Entropy of the hard-core lattice gas on the stacked honeycomb lattice

The infinite stacked honeycomb lattice has sites A and B in each cell (x,y,z). The bonds are A–A(0,0,1), A–B, A–B(−1,0,0), A–B(0,−1,0), B–B(0,0,1) and their translates, where a bare letter means cell 0. Each site holds n = 0 or 1 particles. The Boltzmann weight has a factor (1 − nᵢnⱼ) for each bond. Z sums these weights on a box of N sites with free boundaries. Bound p = lim (ln Z)/N, the entropy per site.

Bounds are rounded outwards (lower ones down, upper ones up). Gaps and percentages come from the printed numbers.

Label sublattices by z mod 2, and give the states 0, 1 independent probabilities (1/2, 1/2) on A₀ and B₁; (1, 0) on A₁ and B₀, which breaks no exclusion. No state has an entropy above p, so p ≥ 0.3465.

Order the sites by z, then y, then x, then letter, and write the weight as a product of one factor W per site, which depends on that site and on a few earlier ones, its shield. Summing over the last site turns its W into a number R(shield), and so on backwards, so each site multiplies Z by between min R and max R. Moving a positive factor from some sites in one W to their translates in another leaves p unchanged, and can make R more even. Each site is numbered 0, and its shield 1, 2, … is the first k of its list, but always includes those before the semicolon, with which it interacts.
A: B(−1,0,0), B(0,−1,0), A(0,0,−1); B(0,0,−1), B(1,−1,0), A(0,1,−1), A(1,0,−1), A(1,−1,0), B(−1,1,−1), B(0,1,−1), A(−1,0,0), A(0,−1,0), B(1,0,−1), A(1,1,−1)
B: A, B(0,0,−1); B(1,−1,0), A(0,1,−1), A(1,0,−1), B(0,1,−1), B(1,0,−1), B(−1,1,−1), B(−1,0,0), A(1,1,−1), B(2,−1,0), A(0,2,−1), B(0,−1,0), A(−1,2,−1)
States that break an exclusion within the shield cannot occur, and are left out.

With nothing moved, only the sites that interact with site 0 matter.
A: W = (1 − n₀n₁)(1 − n₀n₂)(1 − n₀n₃), so R(000) = 2, and otherwise R = 1.
B: W = (1 − n₀n₁)(1 − n₀n₂), so R(00) = 2, R(01) = R(10) = R(11) = 1.
Hence 1 × 1 ≤ e^(2p) ≤ 2 × 2, and 0.000 ≤ p ≤ 0.694.

At k = 2, move factors from 3 of A to 0 of A; 1 of A to 0 of B; 2 of A to 0 of B; 1 of B to 0 of A and 2 of B to 0 of B.
A: W = (1 − n₀n₁)(1 − n₀n₂)(1 − n₀n₃) · (5/6)^(n₀ − n₁ − n₂ − n₃) · (4/5)^n₀, so R(000) = 1 + 2/3 = 5/3, R(001) = R(010) = R(100) = 6/5, R(011) = R(101) = R(110) = 36/25, R(111) = 216/125.
B: W = (1 − n₀n₁)(1 − n₀n₂) · (5/6)^(2n₀) · (5/4)^(−n₀ + n₁ + n₂), so R(00) = 1 + 5/9 = 14/9, R(01) = R(10) = 5/4, R(11) = 25/16.
Hence 6/5 × 5/4 ≤ e^(2p) ≤ 216/125 × 25/16, and 0.202 ≤ p ≤ 0.497.

At k = 4, move factors from 3 of A to 0 of A; 1 of A to 0 of B; 2 of A to 0 of B; 1 of B to 0 of A; 2 of B to 0 of B and 1,2 of B to 0,4 of A.
A: With the exclusion already obeyed on 3–4, W = (1 − n₀n₁)(1 − n₀n₂)(1 − n₀n₃) · (9/11)^(n₀ − n₁ − n₂ − n₃) · (9/13)^(n₀ − n₀n₄), so R(0000) = 1 + 81/143 = 224/143, R(0001) = 1 + 9/11 = 20/11, R(0110) = R(1010) = R(1100) = R(1101) = 121/81, R(1110) = 1331/729, and otherwise R = 11/9.
B: With the exclusion already obeyed on 2–4, W = (1 − n₀n₁)(1 − n₀n₂) · (9/11)^(2n₀) · (13/9)^(−n₀ + n₁ − n₁n₂ + n₂), so R(0000) = R(0001) = R(0010) = R(0011) = 1 + 0.463 = 1.463, and otherwise R = 1.444.
Hence, rounding outwards, 11/9 × 1.444 ≤ e^(2p) ≤ 1331/729 × 1.464, and 0.284 ≤ p ≤ 0.492.

Next, arbitrary moved factors are optimized for each side separately, the lower one by a local search. The upper bound is then the Markov entropy decomposition, which replaces the entropy per site by that of a site given its shield. Gaps are relative to Δ ≈ 0.382, the midpoint of the best bounds.
k | shield states | p ≥ | p ≤ | gap/Δ | time
2 | 12 | 0.346 | 0.482 | 36% | 0.1 s
3 | 16 | 0.346 | 0.441 | 25% | 0.1 s
4 | 24 | 0.346 | 0.415 | 18% | 0.1 s
5 | 44 | 0.346 | 0.396 | 13% | 0.1 s
6 | 72 | 0.355 | 0.396 | 11% | 0.1 s
8 | 182 | 0.371 | 0.396 | 6.5% | 0.2 s
10 | 426 | 0.372 | 0.394 | 5.8% | 0.4 s
12 | 1,200 | 0.374 | 0.391 | 4.5% | 1 s
14 | 2,908 | 0.375 | 0.388 | 3.4% | 4 s

The table's lower bounds first beat the product state's at k = 6. The Bethe approximation, 0.3741, lies 0.24% of Δ below the best lower bound. At k = 10, the upper bound is 0.694 with nothing moved, 0.482 with one-site factors, 0.409 with pairs and 0.394 with triples, as with all factors.

The local distribution that attains the k = 14 upper bound has, uncertified, ⟨nᵢ⟩ = 0.222, against 0.250 in the product state. With an added weight w^(nᵢ) for each site, w = 3/4 gives p ≤ 0.328 and w = 4/3 gives p ≤ 0.456. As p is convex in ln w, with slope ⟨nᵢ⟩, chords to p ≥ 0.375 prove 0.16 ≤ ⟨nᵢ⟩ ≤ 0.29, averaged over sites.